LiH³⁺ at a bond length of 0.25: finding a lower bound with a short, complete proof

An electron moves around two fixed nuclei on the z axis: A, of charge 3, at z = −0.125, and B, of charge 1, at z = 0.125. Its distances are a from A and b from B. E is the ground-state energy. In atomic units, without the constant Coulomb energy between A and B,
  H = −∇²/2 + V, with V = −3/a − 1/b.
A large variational calculation gives a computed E, which guides the searches but is not used in the proofs. The task is to prove a lower bound without a basis set, and to find an upper bound.

The configurations are |a − b| ≤ 0.25 ≤ a + b. Let c = (a² + b² − 0.0625)/(2ab), the cosine of the angle between the directions to A and B. The lowest state is unique and has no nodes, so it is a function of a and b. With Δ = ∇²,
  |∇a|² = 1, |∇b|² = 1, ∇a·∇b = c, Δa = 2/a, Δb = 2/b.

The local energy of φ = exp(−S) is
  W = Hφ/φ = V + ΔS/2 − |∇S|²/2.
For any state ψ of this form, integration by parts gives ⟨ψ|H − W|ψ⟩ = ∫|∇ψ − ψ∇φ/φ|²/2 ≥ 0, so E ≥ inf W (Barta's inequality). Here S must be finite inside the region. It may have cusps, but no kink across a surface, which would add a delta function to W. To be checked by hand, the proof must be short, so allow at most 20 terms in the numerator of W minus a constant, as one fraction in a and b. Limits are for ε → 0⁺. Proved bounds are rounded outwards, the window comes from the printed bounds, and its percentage is rounded up.

A beam search adds simple terms to S one at a time, within that limit, with constants sized from the variational calculation. At each step it keeps up to three forms of S, judged by their gap to the computed E and the length of the numerator, and in all it tries about 30. The steps below retrace the winning form, and show in hindsight that all but the last fall short of the final bound. Each new term is compared with others that are picked afterwards, from those that do clearly worse, or from the best few of those that are too long for the search.

Start with S = αa + βb, for which
  W = (α − 3)/a + (β − 1)/b − α²/2 − β²/2 − αβc.
A search over simple configurations finds a few that bound inf W from above.
  At a = 0.45, b = 0.2 (on the axis, on the side of B), W is W₁ = −α²/2 − αβ − β²/2 + 20α/9 + 5β − 35/3.
  At a = 0.2, b = 0.45 (on the axis, on the side of A), W is W₂ = −α²/2 − αβ − β²/2 + 5α + 20β/9 − 155/9.
So inf W ≤ W₁/2 + W₂/2 = −α²/2 − αβ − β²/2 + 65α/18 + 65β/18 − 130/9 = −5135/648 − (18α + 18β − 65)²/648. Whatever the coefficients, that is at most −7.92.

Some candidates for a term γf, with all the coefficients optimized (computed):
  f | terms in the numerator | best γ | inf W
  ab/(0.5 + a + b) | 28 | 1.2 | −7.44
  ln(0.75 − a + b) | 15 | 0.55 | −7.37
  ln(0.75 + a − b) | 15 | 0.48 | −7.45
  ln(0.05 + (a − b)²) | 28 | −0.036 | −7.49
The winning form has f = ln(0.75 − a + b), for which Δf = −2/(a(0.75 − a + b)) + 2/(b(0.75 − a + b)) + 2(c − 1)/(0.75 − a + b)², so that S = αa + βb + γ ln(0.75 − a + b).
The optimum has α ≈ 3.61, β ≈ 0.111 and γ ≈ 0.551. To leave room to round the coefficients, aim for E ≥ −7.4. No short proof of that is found, nor of E ≥ −7.44, so settle for E ≥ −7.5.

Round the coefficients to fractions one at a time, optimizing the rest again. Repeat with larger denominators, and keep the shortest proof found. With S = 15a/4 + 5 ln(0.75 − a + b)/8,
  ∂S/∂a = 15/4 − 5/(8(0.75 − a + b)) = 5(7 − 12a + 12b)/(4(3 − 4a + 4b))
  ∂S/∂b = 5/(8(0.75 − a + b)) = 5/(2(3 − 4a + 4b))
  ΔS = 15/(2a) − 5/(4a(0.75 − a + b)) + 5/(4b(0.75 − a + b)) + 5(c − 1)/(4(0.75 − a + b)²)
Multiply W + 7.5 by D = 256ab(3 − 4a + 4b)², which is positive, one part at a time:
  D(V + 7.5) = −2304a − 6912b + 6144a² + 29568ab − 18432b² − 4096a³ − 50176a²b + 66560ab² − 12288b³ + 30720a³b − 61440a²b² + 30720ab³
  DΔS/2 = −80 + 1920a + 6720b − 1280a² − 20480ab + 21760b² + 15360a²b − 30720ab² + 15360b³
  D|∇S|²/2 = 200ab(7 − 12a + 12b)² + 25(7 − 12a + 12b)(−1 + 16a² + 16b²) + 800ab
    = −175 + 300a − 300b + 2800a² + 10600ab + 2800b² − 4800a³ − 28800a²b + 28800ab² + 4800b³ + 28800a³b − 57600a²b² + 28800ab³
  N = D(W + 7.5) = 95 − 684a + 108b + 2064a² − 1512ab + 528b² + 704a³ − 6016a²b + 7040ab² − 1728b³ + 1920a³b − 3840a²b² + 1920ab³
Put a = v/4 + w and b = 1/4 − v/4 + w, with 0 ≤ v ≤ 1 and w ≥ 0. Then
  N = 128 − 160v − 544w − 176v² + 544vw + 1920w² + 302v³ − 136v²w − 1920vw² − 30v⁴ + 480v²w²
    Its terms come closest to cancelling near v = 0.69, w = 0.16, so try simple squares, including some that are small there, and choose among them by linear programming:
    = 10(1 + 3v)(2 − 3v)² + 55(1 − 5w)²(1 − v) + 23(3w − v²)² + 2v⁴(1 − v)(17 + w) + 2(1 − v)²(4vw + 150w² + 4v³ + v²w) + (1 − v)⁴(33 + 26v + 4w + 2vw) + v + 2w + 38w² + 55vw² + 180v²w²
In the final forms, every term is a product of squares and of factors that are nonnegative in the allowed ranges, so W ≥ −7.5 everywhere, and E ≥ −7.5.

For an upper bound, try ψ = P exp(−S), with S = α(a + b) and P a polynomial. With the parameters optimized (computed), a constant polynomial gives −6.935.
For one more term in it, 13 candidates are tried. The best, and a few of those that do clearly worse, would give:
  b²: −7.153
  b⁴: −6.935
  (a − b)³: −7.054
Keep b².
The other 12 are tried for the next term, and are listed in the same way:
  a⁴: −7.154
  b: −7.189
  (a + b)²: −7.155
  a²: −7.154
  ab: −7.155
Keep b.

Take S = 11(a + b)/4 and P = 2 + 6b² + 3b. By the variational principle E ≤ ⟨WP² + |∇P|²/2⟩/⟨P²⟩, where ⟨X⟩ is the mean of X with weight exp(−2S). Here
  W = V + ΔS/2 − |∇S|²/2 = −1/(4a) + 7/(4b) − 121(1 + c)/16
  P² = 4 + 12b + 33b² + 36b³ + 36b⁴
  |∇P|²/2 = 9/2 + 36b + 72b²
Put a = 0.125(λ + μ) and b = 0.125(λ − μ). The volume element is proportional to λ² − μ², with μ from −1 to 1 and λ from 1 to ∞. Every integrand is then a polynomial times exp(−kλ), and the integrals Aₙ of λⁿ exp(−kλ) obey Aₙ = A₀ + nAₙ₋₁/k.
With the exact means, ⟨P²⟩ ≈ 15.543 and ⟨WP² + |∇P|²/2⟩ ≈ −111.72, which proves E ≤ −7.187.

Together, −7.5 ≤ E ≤ −7.187, a window of 0.313. The continuum starts at 0, so the state is bound, and the window is at most 4.4% of its binding energy.